Building Bazley's bound for ¹A₁, ³B₂ and ¹B₂ in He₂H³⁺ (isosceles triangle with apex angle 90°, R = 2.5 bohr)

Two electrons move in the continuum around fixed nuclei: He(1) and He(2) are each a distance R from H, at an angle of 90°, where R = 2.5. In atomic units Ĥ = h₁ + h₂ + 1/r₁₂, with h = −∇²/2 − 2/r_He(1) − 1/r_H − 2/r_He(2). Energies omit the nuclear repulsion, 2·2/2.5 + 4/3.536 ≈ 2.731. The point group is C2v, with He(1) at (0, 1.77, −0.35), H at (0, 0, 1.41) and He(2) at (0, −1.77, −0.35). In each of the sectors ¹A₁ (totally symmetric), ³B₂ (transforming like y) and ¹B₂, the levels are E₀ ≤ E₁ ≤ …, with each multiplet counted once. Which configurations carry the lower bound on E₀?

Bounds are rounded outwards (lower ones down, upper ones up), and M's diagonal is rounded up with a margin. Gaps and percentages come from the printed numbers.

The states of h below −0.79 are counted by the eigenvalues above 1 of its Birman–Schwinger kernel. Expanding that in 1518 Sturmians, with a bound on the rest, shows that eigenvalue number 18 is at most 0.978, so there are only 17: 8×a₁ + 4×b₂ + 4×b₁ + a₂. Gaussian orbitals |i⟩ approximate those, and 3×b₂ + a₂ + 3×a₁ + b₁ more, marked °, allow for correlation. Bounds on their residuals prove h ≥ Σ eᵢ|i⟩⟨i| − 0.79(1 − P), where P projects on all 25. These are the main ones used below, with their radius about the centre of charge, their mean inverse distance from each kind of centre (which shows where they sit) and their e:

orbital | √⟨r²⟩ | ⟨1/r_He(1)⟩ | ⟨1/r_H⟩ | e
1a₁ | 1.89 | 1.10 | 0.43 | −3.0068
1b₂ | 1.95 | 1.16 | 0.41 | −2.9569
2a₁ | 1.77 | 0.51 | 1.10 | −2.0245
3a₁ | 2.15 | 0.51 | 0.44 | −1.5434
2b₂ | 2.6 | 0.45 | 0.49 | −1.3217
4a₁ | 3.2 | 0.39 | 0.34 | −1.2434
3b₂ | 3.6 | 0.41 | 0.28 | −1.1446
9a₁° | 3.2 | 0.59 | 0.47 | −0.6288
6b₂° | 3.4 | 0.58 | 0.35 | −0.5490
10a₁° | 3.0 | 0.69 | 0.76 | −0.4697
7b₂° | 2.9 | 0.96 | 0.35 | −0.4045

Without repulsion a configuration has its bare energy, the sum of its e. A state with an electron outside P is only known to lie above −3.0068 − 0.79 = −3.7968, a ceiling on every bound from these orbitals. Bazley's projection restores part of the repulsion: by Cauchy–Schwarz, 1/r₁₂ is at least the operator that is (Q r₁₂ Q)⁻¹ on a set Q of configurations and 0 elsewhere, so that replacement lowers every level. A bound is set either by an eigenvalue of the matrix inside Q or by something left outside. Q starts from the lowest configuration. Each later step adds the lowest one outside if that holds the bound down, and otherwise the one that gains most at that step. The first few give a certificate: with their bare energies D on a diagonal and a rounded matrix M ≥ Q r₁₂ Q, completing squares in D + M⁻¹ − x leaves as many negative ones as there are eigenvalues below x. That is done with the exact M⁻¹ and shown rounded, without terms under 0.0005, and rounding M and x can leave it a little below the table's row for the same configurations. The conclusions use each table's last row, and not these short certificates.

¹A₁ has 11·12/2 (a₁⊗a₁) + 7·8/2 (b₂⊗b₂) + 5·6/2 (b₁⊗b₁) + 2·3/2 (a₂⊗a₂) = 112 configurations. From above, 256 correlated Gaussians give −5.6689, which leaves 0.3447 to recover from bare (1a₁)².

added to Q | its bare energy | bound set by | E₀ ≥ | recovered
(1a₁)² | −3.0068 − 3.0068 = −6.0136 | (1b₂)² | −5.9138 | 29.0%
(1b₂)² | −2.9569 − 2.9569 = −5.9138 | Q's matrix | −5.6819 | 96.2%
1a₁ 3a₁ | −3.0068 − 1.5434 = −4.5502 | Q's matrix | −5.6795 | 96.9%
1a₁ 4a₁ | −3.0068 − 1.2434 = −4.2502 | Q's matrix | −5.6778 | 97.4%
1a₁ 9a₁° | −3.0068 − 0.6288 = −3.6356 | Q's matrix | −5.6761 | 97.9%
1a₁ 2a₁ | −3.0068 − 2.0245 = −5.0313 | Q's matrix | −5.6745 | 98.4%
1b₂ 6b₂° | −2.9569 − 0.5490 = −3.5059 | Q's matrix | −5.6742 | 98.5%
all 112 |  | Q's matrix | −5.6719 | 99.1%

For the first three, with x = −5.681:

rows of M | rows of M⁻¹, to four decimals | diagonal of D + M⁻¹ − x
2.31  −1.19  0.16 | 0.5866  0.2986  0.0018 | 0.2540
−1.19  2.34  −0.33 | 0.2986  0.5873  0.0575 | 0.3545
0.16  −0.33  2.54 | 0.0018  0.0575  0.4011 | 1.5319

The quadratic form is about 1.532(v₃ + 0.001v₁ + 0.038v₂)² + 0.352(v₂ + 0.847v₁)² + 0.0011v₁². Outside Q nothing is below 1a₁ 2a₁ at −5.0313, so E₀ ≥ −5.681, against the table's −5.6795. Ignoring everything outside Q, (1a₁)² alone, with its own ⟨r₁₂⟩, would give the false −6.0136 + 1/2.296 ≈ −5.578. Using only M's diagonal would give −5.581, which is 0.0879 above the upper bound.

³B₂ has 11·7 (a₁⊗b₂) + 5·2 (b₁⊗a₂) = 87 configurations. From above, 128 correlated Gaussians give −5.6656, which leaves 0.2981 to recover from bare 1a₁ 1b₂.

added to Q | its bare energy | bound set by | E₀ ≥ | recovered
1a₁ 1b₂ | −3.0068 − 2.9569 = −5.9637 | Q's matrix | −5.6787 | 95.6%
1b₂ 3a₁ | −2.9569 − 1.5434 = −4.5003 | Q's matrix | −5.6761 | 96.5%
1b₂ 2a₁ | −2.9569 − 2.0245 = −4.9814 | Q's matrix | −5.6742 | 97.1%
1b₂ 4a₁ | −2.9569 − 1.2434 = −4.2003 | Q's matrix | −5.6728 | 97.6%
1b₂ 9a₁° | −2.9569 − 0.6288 = −3.5857 | Q's matrix | −5.6717 | 98.0%
1a₁ 6b₂° | −3.0068 − 0.5490 = −3.5558 | Q's matrix | −5.6710 | 98.2%
1a₁ 3b₂ | −3.0068 − 1.1446 = −4.1514 | Q's matrix | −5.6699 | 98.6%
all 87 |  | Q's matrix | −5.6683 | 99.1%

For the first three, with x = −5.676:

rows of M | rows of M⁻¹, to four decimals | diagonal of D + M⁻¹ − x
3.52  −0.34  −0.29 | 0.2905  0.0379  0.0330 | 0.0028
−0.34  2.70  −0.11 | 0.0379  0.3759  0.0195 | 1.5516
−0.29  −0.11  2.68 | 0.0330  0.0195  0.3775 | 1.0721

The quadratic form is about 1.552(v₂ + 0.024v₁ + 0.013v₃)² + 1.072(v₃ + 0.030v₁)² + 0.0009v₁². Outside Q nothing is below 1a₁ 2b₂ at −4.3285, so E₀ ≥ −5.676, against the table's −5.6742.

¹B₂ has 11·7 (a₁⊗b₂) + 5·2 (b₁⊗a₂) = 87 configurations. From above, 256 correlated Gaussians give −4.9224, which leaves 1.0413 to recover from bare 1a₁ 1b₂.

added to Q | its bare energy | bound set by | E₀ ≥ | recovered
1a₁ 1b₂ | −3.0068 − 2.9569 = −5.9637 | Q's matrix | −5.0744 | 85.4%
1a₁ 3b₂ | −3.0068 − 1.1446 = −4.1514 | Q's matrix | −5.0683 | 86.0%
1b₂ 4a₁ | −2.9569 − 1.2434 = −4.2003 | Q's matrix | −5.0611 | 86.7%
1a₁ 7b₂° | −3.0068 − 0.4045 = −3.4113 | Q's matrix | −5.0553 | 87.2%
1b₂ 9a₁° | −2.9569 − 0.6288 = −3.5857 | Q's matrix | −5.0502 | 87.7%
1a₁ 6b₂° | −3.0068 − 0.5490 = −3.5558 | Q's matrix | −5.0445 | 88.3%
1b₂ 10a₁° | −2.9569 − 0.4697 = −3.4266 | Q's matrix | −5.0400 | 88.7%
all 87 |  | Q's matrix | −4.9904 | 93.5%

For the first three, with x = −5.063:

rows of M | rows of M⁻¹, to four decimals | diagonal of D + M⁻¹ − x
1.126  −0.190  −0.159 | 0.9073  0.0636  0.0601 | 0.0066
−0.190  3.652  −0.994 | 0.0636  0.3016  0.0898 | 1.2132
−0.159  −0.994  3.450 | 0.0601  0.0898  0.3185 | 1.1812

The quadratic form is about 1.213(v₂ + 0.052v₁ + 0.074v₃)² + 1.175(v₃ + 0.047v₁)² + 0.0007v₁². Outside Q nothing is below 1b₂ 2a₁ at −4.9814, so E₀ ≥ −5.063, against the table's −5.0611.

Taking out of the full Q every configuration with an orbital of one symmetry lowers the bounds by:

orbitals | ¹A₁ | ³B₂ | ¹B₂
a₁ | 0.3417 (to bare (1a₁)²) | 0.2954 (to bare 1a₁ 1b₂) | 0.9733 (to bare 1a₁ 1b₂)
b₂ | 0.2419 (to bare (1b₂)²) | 0.2954 (to bare 1a₁ 1b₂) | 0.9733 (to bare 1a₁ 1b₂)
b₁ | 0.0002 | 0.0002 | 0.0083
a₂ | under 0.0001 | 0.0002 | 0.0083

The full bounds took 23 s. In the vector that attains each (uncertified), the slack comes from the projected repulsion and from replacing h by e. Those two parts reach from the unrounded bound up to that vector's own true energy, and so need not add up to the gap to the Gaussians' upper bound. That gap is also given relative to the ionization energy (the ion's ground energy, from a separate trial function, less this level's upper bound: −3.006 + 5.668 = 2.662 for ¹A₁, −3.006 + 5.665 = 2.659 for ³B₂, −3.006 + 4.922 = 1.916 for ¹B₂).

sector | leading weights | true − projected repulsion | ⟨h₁ + h₂⟩ − bare | gap
¹A₁ | (1a₁)² 0.574, (1b₂)² 0.424, 1a₁ 2a₁ 0.00084 | 0.2974 − 0.2966 = 0.0008 | 0.0023 | 0.0030 (0.11%)
³B₂ | 1a₁ 1b₂ 0.998, 1b₂ 2a₁ 0.00098, 1b₂ 3a₁ 0.00055 | 0.2931 − 0.2926 = 0.0005 | 0.0023 | 0.0027 (0.10%)
¹B₂ | 1a₁ 1b₂ 0.907, 1b₂ 2a₁ 0.070, 1a₁ 3b₂ 0.0053 | 0.9400 − 0.8579 = 0.0821 | 0.0064 | 0.0680 (3.5%)